First hole band in a continuum model of alternately twisted trilayer MoSe₂ at 3°, with a 20 meV bias

Take a moiré period of 6.3 nm and a mass of 0.6 mₑ, rounded so that a wave p = (h, j), in reciprocal vectors 60° apart, costs 84|p|² = 84(h² + hj + j²) meV. Summing over g = (1, 0), (−1, 1), (0, −1), and with illustrative couplings, one valley's holes see −42 Σ cos(g·r + 75°) + 10 in layer 1, −84 Σ cos(g·r − 75°) in layer 2 and −42 Σ cos(g·r + 75°) − 10 in layer 3. Tunnelling out of layer 2 multiplies by −6 Σ exp(iq·r), over q = (−1/3, −1/3), (2/3, −1/3), (−1/3, 2/3). Bloch vector k has p = k + G + K in layers 1 and 3 and k + G − K in layer 2, with K = (1/3, 1/3). G is any reciprocal vector. With bands E₁(k) ≤ E₂(k) ≤ …, bound the first one's width W and the gap Δ = min E₂ − max E₁, and test whether the band is topological.

Bounds not marked as approximate are rounded outwards (lower ones down, upper ones up), scaled squared distances up and margins down. Percentages and bounds on W and Δ come from the printed numbers.

The potential is at least −178.2 and the tunnelling at most 25.5 in norm, so H ≥ 84|p|² − 203.7. Using that on the waves beyond a cutoff, in the Schur complement, gives a lower matrix to set against Ritz's. At Γ and ±K, combine each wave with its turns by 120°, which takes (1, 0) to (−1, 1), and by 240°, weighted by 1, ωᵐ and ω²ᵐ, with ω = exp(2πi/3). H conserves this rotation index m, and the waves with |p|² ≤ 1/3 give these small matrices:

k | m | layer: diagonal entry | size of coupling | lowest level ≤ | with more waves
Γ | 0 | 1: 28 + 10 − 42 cos 75° ≈ 27.13; 2: 28 − 84 cos 75° ≈ 6.26; 3: 28 − 10 − 42 cos 75° ≈ 7.13 | 12, 12 | −7.63 | [−21.12, −21.11]
Γ | 1 | 1: 28 + 10 − 42 cos 195° ≈ 78.57; 2: 28 − 84 cos 195° ≈ 109.14; 3: 28 − 10 − 42 cos 195° ≈ 58.57 | 6, 6 | 57.85 | [13.55, 13.56]
Γ | 2 | 1: 28 + 10 − 42 cos 315° ≈ 8.30; 2: 28 − 84 cos 315° ≈ −31.40; 3: 28 − 10 − 42 cos 315° ≈ −11.70 | 6, 6 | −33.87 | [−68.87, −68.86]
K | 0 | 1: 28 + 10 − 42 cos 75° ≈ 27.13; 2: 0; 3: 28 − 10 − 42 cos 75° ≈ 7.13 | 6√3, 6√3 | −9.46 | [−72.00, −71.99]
K | 1 | 1: 28 + 10 − 42 cos 315° ≈ 8.302; 3: 28 − 10 − 42 cos 315° ≈ −11.698 | 0 | −11.69 | [−23.78, −23.77]
K | 2 | 1: 28 + 10 − 42 cos 195° ≈ 78.57; 3: 28 − 10 − 42 cos 195° ≈ 58.57 | 0 | 58.57 | [18.80, 18.81]
−K | 0 | 1: 10; 2: 28 − 84 cos 75° ≈ 6.26; 3: −10 | 6√3, 6√3 | −15.97 | [−35.99, −35.98]
−K | 1 | 2: 28 − 84 cos 315° ≈ −31.397 | – | −31.39 | [−68.80, −68.79]
−K | 2 | 2: 28 − 84 cos 195° ≈ 109.14 | – | 109.14 | [16.39, 16.40]

In the whole zone |k| ≤ 1/√3, and one lower matrix serves for all levels below −22 if the omitted waves lie higher:

waves | omitted waves at least | upper − lower for E₁ and E₂ at the corners
36 | 84(√(13/3) − 1/√3)² − 203.7 ≈ −14 | up to about 515
63 | 84(√(19/3) − 1/√3)² − 203.7 ≈ 112 | up to about 2.4
108 | 84(√(31/3) − 1/√3)² − 203.7 ≈ 381 | up to about 0.056
162 | 84(√(49/3) − 1/√3)² − 203.7 ≈ 804 | up to about 0.00046

The rotations and a mirror with complex conjugation leave 1/6 of the zone, a triangle with corners Γ = (0, 0), K′ = (2/3, −1/3) and K = (1/3, 1/3) (K′ is equivalent to −K). Cut it into cells, and let μ ≤ E₁ be the lower matrix's least eigenvalue. For any point c, μ − 84|k − c|² is concave in k, so its least value at the corners bounds the whole cell. With rounded entries, four triangles give E₁ ≥ −76.06:

corners | μ there | c | 84 × squared distance to c | least difference
Γ, (1/3, −1/6), (1/6, 1/6) | −68.87, −69.23, −70.36 | (0.18, 0.03) | 3.26, 2.70, 1.44 | −72.13
(1/6, 1/6), (1/3, −1/6), K | −70.36, −69.23, −72.00 | (0.33, 0.12) | 1.79, 6.83, 3.89 | −76.06
(1/3, −1/6), (1/2, 0), K | −69.23, −70.35, −72.00 | (0.33, 0.12) | 6.83, 1.93, 3.89 | −76.06
(1/3, −1/6), K′, (1/2, 0) | −69.23, −68.80, −70.35 | (0.49, −0.13) | 2.66, 3.08, 1.54 | −71.89

From above, freeze each cell's lowest state at its centre. Its energy is convex in k, so the corners prove E₁ ≤ −63.14:

corners | frozen state's energy there
Γ, (1/3, −1/6), (1/6, 1/6) | −66.22, −66.90, −67.61
(1/6, 1/6), (1/3, −1/6), K | −69.72, −63.16, −67.42
(1/3, −1/6), (1/2, 0), K | −63.14, −69.70, −67.43
(1/3, −1/6), K′, (1/2, 0) | −66.88, −66.14, −67.59

E₂ is bounded from below like E₁, after adding to the lower matrix a large multiple of the projector on the centre's lowest state, which has rank one. Conversely, E₁ ≤ −71.99967 at K, E₁ ≥ −68.79684 at −K and E₂ ≤ −35.98285 at −K, so Δ ≤ 32.81399 and W ≥ 3.20283. The slack is the distance to that, as a share of it. Now bisect the worst cell repeatedly, each half keeping its parent's bound if that is better. Here the corner values and distances aren't rounded.

triangles, at most | min E₁ ≥ | max E₁ ≤ | min E₂ ≥ | W ≤ | slack | time
4 | −75.96 | −63.14 | −36.24 | 12.82 | 300% | 0.6 s
16 | −72.05 | −67.48 | −35.99 | 4.57 | 43% | 2.7 s
64 | −72.000 | −68.768 | −35.983 | 3.232 | 0.91% | 7.1 s
256 | −71.99980 | −68.79656 | −35.98292 | 3.20324 | 0.013% | 12 s

So 3.20283 ≤ W ≤ 3.20324 and 32.81364 ≤ Δ ≤ 32.81399 meV. The band is isolated, with Δ/W ≥ 10, and has m = 2, 0 and 1 at Γ, K and −K. Up to sign, their sum is the Chern number modulo 3, so that is a multiple of 3, perhaps zero.

As the bias (half of which is added to layer 1, and half taken from the last layer) varies from its 20 meV, these are the lowest state's m and the least margin by which it lies below the next:

bias | Γ | K | −K
0 | 2, by 48 | 0, by 57 | 1, by 38
5 | 2, by 48 | 0, by 55 | 1, by 37
15 | 2, by 47 | 0, by 50 | 1, by 34
40 | 2, by 35 | 0, by 38 | 1, by 23
80 | 2, by 15 | 0, by 18 | 1, by 4.8